Which orbitals give the best lower bound from a few operators: one C–O σ bond and three lone pairs of methanediol with its C–O3 bond stretched to 1.55 Å

Methanediol (CH₄O₂, SMILES OCO, with its heavy atoms numbered from the left), with its C–O3 bond stretched from 1.39 to 1.55 Å. We keep 8 electrons in 5 atom-centred combinations of RHF/6-31G orbitals, and freeze the other 18. They are 1 = sp(O3), 2 = p(O1), 3 = p(O3), 4 = sp(C→O3), 5 = sp(O3→C).

Let a_p and b_p remove an up and a down electron from orbital p, and E_pq = a_p†a_q + b_p†b_q. Then H = Σ h_pq E_pq + ½ Σ (pq|rs) (E_pq E_rs − δ_qr E_ps) is defined by these rounded integrals, with h_pq = h_qp and (pq|rs) = (qp|rs) = (rs|pq). Any others are set to zero. That can drop small repulsion integrals, apart from their mean field, which we add to h. With that and the rounding, this H is only a model of the active space. Energies are in millihartree.
h11 = −4496, h22 = −2629, h33 = −4180, h44 = −3036, h55 = −4581, h12 = 6, h13 = −13, h14 = −120, h15 = −290, h23 = −1, h24 = 57, h25 = 15, h34 = −32, h35 = −15, h45 = −328
(11|11) = 892, (11|22) = 196, (11|33) = 711, (11|44) = 352, (11|55) = 722, (22|22) = 775, (22|33) = 215, (22|44) = 327, (22|55) = 231, (33|33) = 754, (33|44) = 380, (33|55) = 741, (44|44) = 740, (44|55) = 470, (55|55) = 957
(13|13) = 98, (14|14) = 6, (15|15) = 73, (24|24) = 3, (34|34) = 5, (35|35) = 62, (45|45) = 13
(11|12) = −6, (11|14) = 26, (11|23) = 3, (11|24) = 5, (11|25) = −5, (11|34) = 2, (11|45) = −18, (22|13) = 7, (22|14) = −13, (22|15) = 9, (22|23) = 3, (22|24) = 6, (22|25) = −8, (22|34) = 9, (22|35) = 8, (22|45) = −2, (33|12) = −3, (33|14) = 14, (33|15) = 25, (33|23) = 3, (33|24) = 5, (33|25) = −4, (33|34) = 2, (33|35) = −2, (33|45) = −7, (44|14) = −33, (44|15) = 40, (44|24) = 13, (44|34) = 2, (44|45) = 19, (55|12) = −4, (55|14) = 5, (55|15) = 68, (55|23) = 2, (55|24) = 9, (55|25) = −5, (55|34) = 2, (55|35) = −2
(13|34) = 8, (13|35) = 37, (14|15) = −9, (14|45) = −2, (15|24) = 2, (15|45) = 7, (34|35) = 5

E₀ is the lowest energy of this finite-basis H for 8 electrons with total spin 0. ⟨H⟩ is linear in the moments γ_pq = ⟨E_pq⟩ and Γ(pq|rs) = ⟨E_pq E_rs⟩ − δ_qr γ_ps, the spin-free one- and two-electron reduced density matrices (RDMs). As H is real, we can take the state to be real, with γ_pq = γ_qp and Γ(pq|rs) = Γ(rs|pq) = Γ(qp|sr). Minimizing ⟨H⟩ over all values of the moments that meet a chosen set of necessary conditions is a semidefinite program, and gives a lower bound (the variational 2-RDM method, or bootstrap).

Our operators are the excitations E_pq, the triplet excitations M_pq = √6 b_p†a_q, the singlet pairs S_pq = b_q a_p + b_p a_q, the triplet pairs T_pq = √6 a_q a_p, the hole pairs S† and T†, and c_p = √2 a_p and c†. The square roots only clear fractions. Averaging a state over all directions of its spin leaves γ and Γ unchanged, so we always do so, for trial states too. Then γ and Γ determine the averages of our operators' products. Normal ordering gives
⟨M_pq†M_rs⟩ = 3δ_pr γ_qs − Γ(qp|rs) − 2Γ(qs|rp)
⟨S_pq†S_rs⟩ = Γ(pr|qs) + Γ(ps|qr)
⟨T_pq†T_rs⟩ = Γ(pr|qs) − Γ(ps|qr)
For holes, add 2δ_pq w_rs + 2δ_rs w_pq − δ_ps w_rq − δ_rq w_ps to each Γ(pq|rs), where w = δ − γ.

The N-representability conditions that we impose are:
- Sum rules, two for the number of electrons and one for the total spin: Σ γ_pp = 8, Σ_r Γ(pq|rr) = 7γ_pq and Σ_r Γ(pr|rq) = −2γ_pq.
- Box bounds: 0 ≤ γ_pp ≤ 2, 0 ≤ Γ(pp|qq) ≤ 4, and any other γ is within ±1 and Γ within ±2.
- ⟨A†A⟩ ≥ 0 for each single operator A above.
- The square O†O has ⟨O†O⟩ ≥ 0 for every real combination O of the operators in a chosen basis, so that their moment matrix ⟨A†B⟩ is positive semidefinite. It has a block for each type of operator, and the constant 1 counts as type E. Complete blocks give the P (S, T), Q (S†, T†) and G (E, M) conditions. With only two holes, Q alone would already be exact.

This H is small enough to diagonalize, so we do that first. To make a trial state, we take the main kets of the exact lowest state, and optimize and round their amplitudes. This trial state, which we don't normalize, gives an upper bound. In its kets, pq creates the singlet pair a_p†b_q† + a_q†b_p†, and pp creates a_p†b_p†.
ψ = 200|11 22 33 55⟩ + 183|11 22 33 45⟩ + 99|11 22 33 44⟩ − 36|11 24 33 55⟩ + 32|11 25 33 44⟩ − 7|14 22 33 55⟩ − 7|22 33 44 55⟩ − 5|15 22 33 44⟩ − 4|11 22 44 55⟩ + 4|11 33 44 55⟩
Its energy is U ≈ −18312.725, and its correlation energy, counted from the determinant of its most occupied natural orbitals, is 23. The orbitals hold 2.00, 1.96, 2.00, 0.77 and 1.27 electrons. By the gap we mean U minus the lower bound, and by a gain or loss a rise or fall of the lower bound. We also solve with complete blocks beforehand, and use that bound and E₀ to judge our progress and decide when to stop.

We start with these operators in the basis:
Complete blocks: E, S
The bound is then −18317.66.

A complete block is the same condition in any orbitals, but a few operators are not, and nor are the box bounds. We add up to 16 operators in these orbitals, and then start again in localized orbitals that span the same space. To set that budget, we made a first run in each set of orbitals, not shown here. Each could go past 16 operators while its gap was still large, but had to stop once it had 28 or more. They added 6 and 7 respectively. We took the smallest number, but at least 16. At each step we look for single operators or small groups that would rule out the current minimizer, and shortlist them, mainly by cheap estimates that use ψ. We try each candidate by solving again, and keep the one that raises the bound most per operator. Those that we show or work through are picked afterwards: the winner, and a sample that favours large gains and violations. Choices are made before rounding, and ties or very near ties are broken arbitrarily. Gains, losses and computed bounds follow from the rounded gaps, so a very small gain or loss shows as zero. Moments, matrix entries, weights and other diagnostics are each rounded from unrounded values, so they can disagree in the last digits, or show as zero when small. Numbers are computed in floating point unless they are called proved. Proved bounds are rounded outwards, and the windows between them come from the printed numbers, as do percentages. By the minimizer we mean the optimal moments, taken near their analytic centre if they aren't unique.

The dual solution is a certificate: it writes ⟨H⟩ as the bound plus nonnegative terms, such as weighted squares. A term's slack is its value in ψ, so the slacks add up to the gap and show where the bound, or ψ, falls short. In a tight certificate, an operator's square can therefore have a large weight only if the operator nearly annihilates ψ. A certificate's split into squares isn't unique, so squares that we quote in different places can come from different splits.

Step 1. The gap is 4.93. We try 22 candidates, and show 8.
Terms with most slack, taking at most one from each block: the square of E15 + 0.93 E55 − 0.84 E22 + 0.68 E45 + … with weight 69 has 2.1; the square of S44 − 0.99 S45 + 0.46 S55 + 0.32 S24 + … with weight 70 has 0.8.
(a) The minimizer has Γ(44|55) = 0.68 (0.63 in ψ) and Γ(45|55) = 0.606 (0.620 in ψ; coefficient 0 in ⟨H⟩). For A = M54, B = M55 and C = M52,
⟨A†A⟩ = 3γ44 − 2Γ(44|55) − Γ(45|54) = 0.490
⟨A†B⟩ = 3γ45 − 3Γ(45|55) = 0.923, ⟨B†B⟩ = 3γ55 − 3Γ(55|55) = 1.75
⟨A†C⟩ = 3γ24 − 2Γ(24|55) − Γ(25|54) = −0.29, ⟨B†C⟩ = 3γ25 − 3Γ(25|55) = 0.16, ⟨C†C⟩ = 3γ22 − 2Γ(22|55) − Γ(25|52) = 2.12
So O = A − 0.5B + 0.2C has ⟨O†O⟩ = −0.059, against 0.0061 in ψ.
Adding M52, M54 and M55 gains 1.16.
(b) The minimizer has Γ(45|55) = 0.606 (0.620 in ψ; coefficient 0 in ⟨H⟩), γ55 = 1.277 (1.271 in ψ), Γ(55|55) = 0.695 (0.703 in ψ), γ44 = 0.78, γ45 = 0.914, Γ(44|55) = 0.68 and Γ(45|54) = 0.50. For O = S55† + 0.5 S45†,
⟨O†O⟩ = [4 − 4γ55 + 2Γ(55|55)] + 0.25[2 − γ44 − γ55 + Γ(44|55) + Γ(45|54)] + [2Γ(45|55) − 2γ45] = 0.282 + 0.281 − 0.616 = −0.053, against 0.0018 in ψ.
Adding S45† and S55† gains 2.08.
Gains from other candidates: S11† and S55† → 0.81; S15† and S33† → 0.42; S33†, S45† and S55† → 2.64; S44†, S45† and S55† → 2.54; T24† and T25† → 0.25; T24† and T35† → 0.03.
We keep S45† and S55†. The operator S45† + 1.3 S55† puts an electron into the bonding combination of sp(C→O3) and sp(O3→C), φ4 + 1.3φ5 (where φ_p is orbital p), which already holds 1.97 electrons. So its square averages to only 0.10 in ψ, against 1.1 for S45† alone. The new certificate has S45† in the square of S55† + 0.54 S45†, with weight 82, and its cross terms with S45† supply −176 of the coefficient −656 of γ45 in ⟨H⟩.

Step 2. The gap is 2.852. We try 23 candidates, and show 8.
(a) The minimizer has Γ(15|15) = −0.038 (−0.011 in ψ; coefficient 73 in ⟨H⟩, counting every term with this moment). For A = S11† and B = S55†,
⟨A†A⟩ = 4 − 4γ11 + 2Γ(11|11) = 0
⟨A†B⟩ = 2Γ(15|15) = −0.076, ⟨B†B⟩ = 4 − 4γ55 + 2Γ(55|55) = 0.32
So O = A + 0.2B has ⟨O†O⟩ = −0.018, against 0.0054 in ψ.
Adding S11† gains 0.972.
(b) The minimizer has Γ(14|54) = 0.002 (0.016 in ψ; coefficient −4 in ⟨H⟩) and Γ(11|44) = 1.555 (1.536 in ψ). For A = M14, B = M55 and C = M45,
⟨A†A⟩ = 3γ44 − 2Γ(11|44) − Γ(14|41) = 0.006
⟨A†B⟩ = −Γ(14|55) − 2Γ(15|54) = 0.029, ⟨B†B⟩ = 3γ55 − 3Γ(55|55) = 1.720
⟨A†C⟩ = −3Γ(14|54) = −0.007, ⟨B†C⟩ = −3Γ(45|55) = −1.851, ⟨C†C⟩ = 3γ55 − 2Γ(44|55) − Γ(45|54) = 1.994
So O = A − 0.8B − 0.76C has ⟨O†O⟩ = −0.028, against 0.012 in ψ.
Adding M14, M45 and M55 gains 0.113.
(c) The minimizer has Γ(55|55) = 0.694 (0.703 in ψ) and Γ(25|25) = 0.0091 (0.0065 in ψ; coefficient 0 in ⟨H⟩). For A = S22†, B = S55† and C = S45†,
⟨A†A⟩ = 4 − 4γ22 + 2Γ(22|22) = 0
⟨A†B⟩ = 2Γ(25|25) = 0.0183, ⟨B†B⟩ = 4 − 4γ55 + 2Γ(55|55) = 0.3180
⟨A†C⟩ = 2Γ(24|25) = −0.0294, ⟨B†C⟩ = −2γ45 + 2Γ(45|55) = −0.5938, ⟨C†C⟩ = 2 − γ44 − γ55 + Γ(44|55) + Γ(45|54) = 1.109
So O = A − 0.7B − 0.37C has ⟨O†O⟩ = −0.0038, against 0.00019 in ψ.
Adding S22† gains 0.102.
Gains from other candidates: S12† → 0.029; S14† → 0.083; S33† → 0.563; S44† → 0.461; T24† and T25† → 0.153.
We keep S11†, which puts a singlet pair into sp(O3). Since S11† puts an electron into the nearly full sp(O3), it nearly annihilates ψ, and its square averages to only 0.0016 there. The new certificate has S11† in the square of S11† + 0.34 S55† + 0.13 S45†, with weight 77.

Step 3. The gap is 1.880. We try 23 candidates, and show 10.
Slack in each block or other part of the certificate, leaving out any that rounds to zero: single operators 0.10, E 1.23, S 0.52, S† 0.03.
Terms with most slack: the square of S45 − 0.76 S44 − 0.55 S55 − 0.23 S24 + … with weight 71 has 0.46; the square of E44 + 0.87 E54 + 0.52 E15 − 0.76 + … with weight 129 has 0.45.
(a) The minimizer has γ44 = 0.779 (0.770 in ψ) and Γ(14|15) = 0.031 (0.021 in ψ; coefficient −18 in ⟨H⟩). For A = S45†, B = S11† and C = S44†,
⟨A†A⟩ = 2 − γ44 − γ55 + Γ(44|55) + Γ(45|54) = 1.107
⟨A†B⟩ = 2Γ(14|15) = 0.061, ⟨B†B⟩ = 4 − 4γ11 + 2Γ(11|11) = 0.003
⟨A†C⟩ = −2γ45 + 2Γ(44|45) = −1.204, ⟨B†C⟩ = 2Γ(14|14) = −0.047, ⟨C†C⟩ = 4 − 4γ44 + 2Γ(44|44) = 1.286
So O = A − 0.9B + 0.9C has ⟨O†O⟩ = −0.050, against 0.0004 in ψ.
Adding S44† gains 0.637.
(b) The minimizer has γ14 = −0.002 (−0.007 in ψ; coefficient −240 in ⟨H⟩) and Γ(11|44) = 1.550 (1.536 in ψ). For A = M11 and B = M14,
⟨A†A⟩ = 3γ11 − 3Γ(11|11) = 0.009
⟨A†B⟩ = 3γ14 − 3Γ(11|14) = 0.0123, ⟨B†B⟩ = 3γ44 − 2Γ(11|44) − Γ(14|41) = 0.008
So O = A − B has ⟨O†O⟩ = −0.0076, against 0.0025 in ψ.
Adding M11 and M14 gains 0.039.
Gains from other candidates: M42, M44 and M45 → 0.185; S22† → 0.092; S24† → 0.154; S25† → 0.037; S33† → 0.624; T14† and T15† → 0.070; T24† and T25† → 0.147; T25† and T34† → 0.007.
We keep S44†, which puts a singlet pair into sp(C→O3). The operator S44† + 1.3 S45† puts an electron into the bonding combination of sp(C→O3) and sp(O3→C), φ4 + 1.3φ5, which already holds 1.97 electrons. So its square averages to only 0.047 in ψ, against 1.3 for S44† alone. The new certificate has S44† in the square of S45† + 0.77 S44† + 0.29 S55† − 0.09 S11†, with weight 49, and its cross terms with S44† supply −152 of the coefficient −656 of γ45 in ⟨H⟩.

In tables, O combines the new operators, and perhaps some already in the basis, so that its square has a negative average at the minimizer.

Steps 4 and 5, showing only what we keep:
step | gap | add | O | ⟨O†O⟩ | in ψ | gain
4 | 1.243 | S33† | S33† + 0.8 S55† + 0.4 S45† | −0.045 | 0.0001 | 0.861
5 | 0.382 | S22† | S22† + 0.8 S55† + 0.46 S45† | −0.0069 | 0.00003 | 0.130

With 6 operators added, the bound is −18312.977 and the gap is 0.252. We stop here, because little is left to gain in this way.

The sum-of-squares certificate for the conditions that we chose, rounded to rational numbers and verified in exact arithmetic, proves E₀ ≥ −18312.977. These are some of its main squares:
weight | operator | slack
420 | E15 + 0.2 E55 + 0.18 E14 − 0.4 + … | 0.044
96 | S45† + 0.79 S55† + 0.53 S44† + 0.1 S33† | <0.0001
27 | S44 − 0.9 S45 + 0.34 S24 + 0.33 S55 + … | 0.026
Since E15 puts an electron into the nearly full sp(O3), it nearly annihilates ψ, and its square averages to only 0.0024 there.

With the trial state, we have proved −18312.977 ≤ E₀ ≤ −18312.724, a window of 0.253, or 1.1% of ψ's correlation energy. Our earlier diagonalization gave E₀ ≈ −18312.743, so the lower bound is off by 0.234 and the upper by 0.019.

Now take localized orbitals. In terms of the first set of orbitals χ, they are:
1 = sp(O3) ≈ χ1
2 = p(O1) ≈ 0.99χ2 − 0.12χ4 + 0.07χ5
3 = p(O3) ≈ χ3
4 = σ(C–O3) ≈ 0.60χ4 + 0.80χ5
5 = σ*(C–O3) ≈ 0.14χ2 + 0.79χ4 − 0.59χ5
The integrals are rounded afresh, so E₀ may change a little:
h11 = −4496, h22 = −2653, h33 = −4180, h44 = −4345, h55 = −3250, h12 = −3, h13 = −14, h14 = −303, h15 = 80, h23 = 4, h24 = −25, h25 = 118, h34 = −31, h35 = −19, h45 = 648
(11|11) = 893, (11|22) = 200, (11|33) = 711, (11|44) = 573, (11|55) = 497, (22|22) = 751, (22|33) = 219, (22|44) = 268, (22|55) = 311, (33|33) = 754, (33|44) = 606, (33|55) = 511, (44|44) = 733, (44|55) = 632, (55|55) = 624
(13|13) = 98, (14|14) = 41, (15|15) = 38, (24|24) = 3, (25|25) = 18, (34|34) = 46, (35|35) = 21, (45|45) = 177
(11|12) = −9, (11|14) = 16, (11|15) = 19, (11|23) = 3, (11|24) = 20, (11|25) = −34, (11|35) = 3, (11|45) = −181, (22|12) = 2, (22|13) = 7, (22|15) = −16, (22|23) = 2, (22|24) = −2, (22|25) = 73, (22|34) = 12, (22|35) = 3, (22|45) = 45, (33|12) = −3, (33|14) = 28, (33|15) = −5, (33|23) = 2, (33|24) = 19, (33|25) = −34, (33|35) = 3, (33|45) = −174, (44|12) = 4, (44|14) = 46, (44|15) = −47, (44|24) = 11, (44|25) = −42, (44|34) = 2, (44|35) = 3, (44|45) = −89, (55|12) = 3, (55|14) = 24, (55|15) = −39, (55|25) = −35, (55|35) = 2, (55|45) = −7
(12|14) = 3, (12|15) = −4, (12|45) = 3, (13|34) = 34, (13|35) = −16, (14|15) = −34, (14|24) = 2, (14|25) = −2, (14|45) = −20, (15|25) = 2, (15|45) = −7, (23|34) = 3, (23|35) = −2, (24|45) = −20, (25|45) = 6, (34|35) = −26

As before, we first diagonalize H, solve with complete blocks, and make a trial state:
ψ = 500|11 22 33 44⟩ − 58|11 22 33 55⟩ − 11|14 22 33 55⟩ − 10|22 33 44 55⟩ − 7|11 22 44 55⟩ + 6|11 22 33 45⟩ + 4|11 24 33 55⟩ − 4|11 33 44 55⟩ + 3|11 25 33 44⟩
Its energy is U ≈ −18307.222, and its correlation energy, counted from its first ket, is 22. The orbitals hold 2.00, 2.00, 2.00, 1.97 and 0.03 electrons.

With the same starting basis, the bound is −18311.14.

Step 1. The gap is 3.92. We try 22 candidates, and show 12.
Slack by part: single operators 0.24, E 2.75, S 0.93.
(a) The minimizer has Γ(34|34) = −0.014 (0.003 in ψ; coefficient 46 in ⟨H⟩) and Γ(44|44) = 1.952 (1.971 in ψ). For A = S44†, B = S33†, C = S11† and D = S55†,
⟨A†A⟩ = 4 − 4γ44 + 2Γ(44|44) = 0.027
⟨A†B⟩ = 2Γ(34|34) = −0.028, ⟨B†B⟩ = 4 − 4γ33 + 2Γ(33|33) = 0
⟨A†C⟩ = 2Γ(14|14) = 0.00, ⟨B†C⟩ = 2Γ(13|13) = −0.01, ⟨C†C⟩ = 4 − 4γ11 + 2Γ(11|11) = 0
⟨A†D⟩ = 2Γ(45|45) = −0.51, ⟨B†D⟩ = 2Γ(35|35) = −0.12, ⟨C†D⟩ = 2Γ(15|15) = −0.18, ⟨D†D⟩ = 4 − 4γ55 + 2Γ(55|55) = 3.90
So O = A + 0.7B + 0.4C + 0.2D has ⟨O†O⟩ = −0.13, against 0.017 in ψ.
Adding S11†, S33†, S44† and S55† gains 2.61.
(b) The minimizer has Γ(34|34) = −0.014 (0.003 in ψ; coefficient 46 in ⟨H⟩), Γ(44|44) = 1.952 (1.971 in ψ), γ33 = 1.996, γ44 = 1.969, γ55 = 0.04, Γ(33|33) = 1.992, Γ(35|35) = −0.06, Γ(45|45) = −0.25 and Γ(55|55) = 0.04. For O = S44† + 0.7 S33† + 0.1 S55†,
⟨O†O⟩ = [4 − 4γ44 + 2Γ(44|44)] + 0.49[4 − 4γ33 + 2Γ(33|33)] + 0.01[4 − 4γ55 + 2Γ(55|55)] + 2.8Γ(34|34) + 0.4Γ(45|45) + 0.28Γ(35|35) = 0.028 + 0.000 + 0.039 − 0.039 − 0.100 − 0.017 = −0.089, against 0.0026 in ψ.
Adding S33†, S44† and S55† gains 1.45.
Gains from other candidates: M13 and M34 → 0.10; M15, M45 and M54 → 0.90; M45 and M54 → 0.36; S11† and S33† → 0.22; S11†, S33†, S44† and S45† → 0.79; S11† and S55† → 0.64; S14† and S33† → 0.18; S33† and S44† → 0.20; S33†, S44† and S45† → 0.38; S44† and S55† → 1.03.
We keep S11†, S33†, S44† and S55†. To see why S44† and S55† go together, note that S44†|11 22 33 55⟩ = S55†|11 22 33 44⟩. These kets have amplitudes −58 and 500 in ψ, so they cancel in S44† + 0.12 S55†. Its square averages to 0.00006 in ψ, against 0.053 for S44† alone. The new certificate has S55† in the square of S44† + 0.53 S11† + 0.26 S33† + 0.14 S55†, with weight 85, and its cross terms with S55† supply 47 of the coefficient 177 of Γ(45|45) in ⟨H⟩.

Step 2. The gap is 1.306. We try 22 candidates, and show 9.
Slack by part: single operators 0.04, E 1.01, S 0.22, S† 0.04.
Terms with most slack: the square of E15 + 0.68 E45 − 0.56 E44 + 2.8 + … with weight 150 has 0.38; the square of S55 + 0.56 S45 − 0.27 S15 + 0.11 S44 + … with weight 68 has 0.22.
(a) The minimizer has Γ(14|15) = 0.007 (0.000 in ψ; coefficient −68 in ⟨H⟩). For A = S45† and B = S11†,
⟨A†A⟩ = 2 − γ44 − γ55 + Γ(44|55) + Γ(45|54) = 0.000
⟨A†B⟩ = 2Γ(14|15) = 0.014, ⟨B†B⟩ = 4 − 4γ11 + 2Γ(11|11) = 0.003
So O = A − 0.9B has ⟨O†O⟩ = −0.023, against 0.0001 in ψ.
Adding S45† gains 0.585.
(b) The minimizer has Γ(22|55) = 0.070 (0.060 in ψ) and Γ(25|25) = −0.06 (−0.02 in ψ; coefficient 18 in ⟨H⟩). For A = M25 and B = M52,
⟨A†A⟩ = 3γ55 − 2Γ(22|55) − Γ(25|52) = 0
⟨A†B⟩ = −3Γ(25|25) = 0.17, ⟨B†B⟩ = 3γ22 − 2Γ(22|55) − Γ(25|52) = 5.89
So O = A − 0.03B has ⟨O†O⟩ = −0.0049, against 0.0032 in ψ.
Adding M25 and M52 gains 0.086.
(c) The minimizer has γ55 = 0.036 (0.030 in ψ) and γ14 = 0.0082 (0.0059 in ψ; coefficient −606 in ⟨H⟩). For A = T15† and B = T45†,
⟨A†A⟩ = 6 − 3γ11 − 3γ55 + Γ(11|55) − Γ(15|51) = 0
⟨A†B⟩ = −3γ14 + Γ(14|55) − Γ(15|54) = −0.0023, ⟨B†B⟩ = 6 − 3γ44 − 3γ55 + Γ(44|55) − Γ(45|54) = 0
So O = A + B has ⟨O†O⟩ = −0.0046, against 0 in ψ.
Adding T15† and T45† gains 0.208.
Gains from other candidates: M15, M25 and M55 → 0.018; S12† → 0.018; S13† → 0.003; S22† → 0.250; S23† → 0.001; T25† and T45† → 0.057.
We keep S45†, which puts a singlet pair into σ(C–O3) and σ*(C–O3).

Step 3. The gap is 0.721. We try 22 candidates, and show 9.
Terms with most slack: the square of E25 − 0.84 E44 − 0.69 E55 + 4.28 + … with weight 137 has 0.15; the square of S55 + 0.38 S45 − 0.11 S15 + 0.11 S44 + … with weight 75 has 0.14.
(a) The minimizer has γ55 = 0.0330 (0.0303 in ψ) and γ24 = −0.0037 (−0.0021 in ψ; coefficient −50 in ⟨H⟩). For A = T25† and B = T45†,
⟨A†A⟩ = 6 − 3γ22 − 3γ55 + Γ(22|55) − Γ(25|52) = 0
⟨A†B⟩ = −3γ24 + Γ(24|55) − Γ(25|54) = 0.0023, ⟨B†B⟩ = 6 − 3γ44 − 3γ55 + Γ(44|55) − Γ(45|54) = 0
So O = A − B has ⟨O†O⟩ = −0.0046, against 0 in ψ.
Adding T25† and T45† gains 0.057.
(b) The minimizer has Γ(25|25) = −0.049 (−0.016 in ψ; coefficient 18 in ⟨H⟩) and Γ(24|24) = 0.0001 (0.0018 in ψ; coefficient 3 in ⟨H⟩). For A = S22†, B = S44† and C = S55†,
⟨A†A⟩ = 4 − 4γ22 + 2Γ(22|22) = 0
⟨A†B⟩ = 2Γ(24|24) = 0.000, ⟨B†B⟩ = 4 − 4γ44 + 2Γ(44|44) = 0.054
⟨A†C⟩ = 2Γ(25|25) = −0.10, ⟨B†C⟩ = 2Γ(45|45) = −0.46, ⟨C†C⟩ = 4 − 4γ55 + 2Γ(55|55) = 3.93
So O = A + 0.9B + 0.1C has ⟨O†O⟩ = −0.020, against 0.0006 in ψ.
Adding S22† gains 0.288.
Gains from other candidates: M25 and M52 → 0.100; S23† → 0.001; S24† → 0.098; S34† → 0.003; S35† → 0.006; T14† and T24† → 0.026; T15† and T45† → 0.093.
We keep S22†, which puts a singlet pair into p(O1). Note that S22†|11 33 44 55⟩ = S55†|11 22 33 44⟩. These kets have amplitudes −4 and 500 in ψ, so they cancel in S22† + 0.008 S55†. Its square averages to 0 in ψ, against 0.00025 for S22† alone. The new certificate has S22† in the square of S22† + 0.03 S44† + 0.016 S55† + …, with weight 173, and its cross terms with S22† supply 11 of the coefficient 18 of Γ(25|25) in ⟨H⟩.

Step 4. The gap is 0.433. We try 22 candidates, and show 10.
Terms with most slack: the square of E45 − 0.99 E14 − 0.87 E11 + 4.51 + … with weight 149 has 0.12; the square of S22† + 0.99 S11† + 0.57 S33† + 0.39 S44† + … with weight 70 has 0.035.
(a) The minimizer has γ55 = 0.0321 (0.0303 in ψ). For A = T25† and B = T45†,
⟨A†A⟩ = 6 − 3γ22 − 3γ55 + Γ(22|55) − Γ(25|52) = 0
⟨A†B⟩ = −3γ24 + Γ(24|55) − Γ(25|54) = 0.0016, ⟨B†B⟩ = 6 − 3γ44 − 3γ55 + Γ(44|55) − Γ(45|54) = 0
So O = A − B has ⟨O†O⟩ = −0.0032, against 0 in ψ.
Adding T25† and T45† gains 0.042.
(b) The minimizer has γ14 = 0.0071 (0.0059 in ψ; coefficient −606 in ⟨H⟩). For A = M11 and B = M14,
⟨A†A⟩ = 3γ11 − 3Γ(11|11) = 0.0037
⟨A†B⟩ = 3γ14 − 3Γ(11|14) = 0.0053, ⟨B†B⟩ = 3γ44 − 2Γ(11|44) − Γ(14|41) = 0.0040
So O = A − B has ⟨O†O⟩ = −0.0029, against 0.00002 in ψ.
Adding M11 and M14 gains 0.034.
(c) The minimizer has γ14 = 0.0071 (0.0059 in ψ; coefficient −606 in ⟨H⟩). For A = S11† and B = S14†,
⟨A†A⟩ = 4 − 4γ11 + 2Γ(11|11) = 0.0025
⟨A†B⟩ = −2γ14 + 2Γ(11|14) = −0.0035, ⟨B†B⟩ = 2 − γ11 − γ44 + Γ(11|44) + Γ(14|41) = 0.0022
So O = A + B has ⟨O†O⟩ = −0.0023, against 0.00002 in ψ.
Adding S14† gains 0.197.
Gains from other candidates: M14, M24 and M44 → 0.034; S23† → 0.001; S24† → 0.077; S25† → 0.089; T12† and T14† → 0.025; T13† and T34† → 0.025; T24† and T25† → 0.028.
We keep S14†, which puts a singlet pair into sp(O3) and σ(C–O3). The new certificate has S14† in the square of S14† + 0.61 S33† + 0.48 S22† + 0.42 S11† + 0.32 S44† + …, with weight 85, and its cross terms with S14† supply −251 of the coefficient −606 of γ14 in ⟨H⟩.

With 7 operators added, the bound is −18307.458 and the gap is 0.236. We stop here, because little is left to gain in this way.

The sum-of-squares certificate for the conditions that we chose, rounded to rational numbers and verified in exact arithmetic, proves E₀ ≥ −18307.458. These are some of its main squares:
weight | operator | slack
437 | E45 − 0.46 E11 − 0.45 E33 + 2.4 + … | 0.039
177 | E25 − 0.65 E44 − 0.63 E55 + 3.74 + … | 0.029
91 | S44† + 0.18 S14† + 0.16 S33† + 0.11 S55† + … | <0.0001
The sum E44 + E55 counts the electrons in σ(C–O3) and σ*(C–O3) together, and that number fluctuates much less than its parts: its variance is 0.0037 in ψ, against 0.054 for E44 alone.

With the trial state, we have proved −18307.458 ≤ E₀ ≤ −18307.221, a window of 0.237, or 1.1% of ψ's correlation energy. Our earlier diagonalization gave E₀ ≈ −18307.303, so the lower bound is off by 0.155 and the upper by 0.082.

Each set of orbitals has its own trial state, and complete blocks would leave them gaps of 0.018 and 0.081. So to compare them, we give how far each gap is above that:
operators added, at most | atom-centred orbitals | localized orbitals
0 | 4.91 | 3.84
1 | 4.91 | 3.84
3 | 1.862 | 3.84
4 | 1.225 | 1.225
6 | 0.234 | 0.352
7 | 0.234 | 0.155
The search in atom-centred orbitals stopped at 6 operators, so its column can't improve beyond that.